Delsarte–Yudin bounds for 12 quaternionic lines on ℍP² with the Yukawa repulsion exp(−2r)/r

N = 12 lines in quaternionic 3-space act as classical particles. Unit vectors x and y have the distance r = √(1 − |⟨x,y⟩|²). The energy E sums exp(−2r)/r over all 66 pairs, and E₀ is its minimum.

Bounds are rounded outwards (lower ones down, upper ones up). Gaps come from the printed bounds.

Write exp(−2r)/r as f(t), with t = |⟨x,y⟩|². The zonal polynomials of ℍP² are P₁ = (3t − 1)/2, P₂ = (28t² − 21t + 3)/10, P₃ = (30t³ − 36t² + 12t − 1)/5, P₄ = (99t⁴ − 165t³ + 90t² − 18t + 1)/7, … By the addition theorem, each structure factor S_k = 1 + (1/6) Σ_pairs P_k(t) is a sum of squares. For h = Σ c_k P_k,
E = 72 c₀ − 6 h(1) + Σ_pairs (f − h) + 6 Σ_(k≥1) c_k S_k,
so E₀ ≥ 72 c₀ − 6 h(1) if h ≤ f and c₁, c₂, … ≥ 0.

Where should h touch f? The uniform moments are ⟨t^j⟩ = 1/3, 1/7, … If S₁ to S_m vanished, a particle's 11 partners would have Σ t^j = 12⟨t^j⟩ − 1 = 3, 5/7, … up to j = m. Rule m, the Gauss or Radau quadrature for these sums, puts w partners at each root t of a polynomial. As f's derivatives are nonnegative, its Hermite interpolant there is an h ≤ f. Each has c_k ≥ 0, and proves E₀ ≥ 6 Σ w f. The last column is the rule's own 1 + Σ w P_(m+1)(t), which no real configuration can make negative. All entries are calculated from the unrounded t and w.
m | polynomial | t (w) | f(t) | lower bound | S_(m+1)
1 | 11t − 3 | 3/11 (11) | 0.2130 | 14.05918440 | 0.29
At m = 2 the rule needs w = −1.6 at t = 0. Rule 1 has S₃ = 1.4, S₄ = 0.98, S₅ = 0.87, S₆ = 1.1, S₇ = 1.0, and nothing negative up to k = 12, so by duality those degrees add nothing.

The best of 1000 numerical descents has, numerically, the same distances around every particle. Its pairs lie at t = 3/11 (×66), where f = 0.2130. Its verified energy gives 14.05918440 ≤ E₀ ≤ 14.05918441. Random positions average 17.962, so the correlation energy (the amount that the upper bound saves) is 3.903. Relative to the correlation energy, the gap is under 10⁻⁵% at degree 1.

This configuration is thus optimal to the accuracy shown. Numerically it has S₁ = 0, S₂ = 0.291, S₃ = 1.45.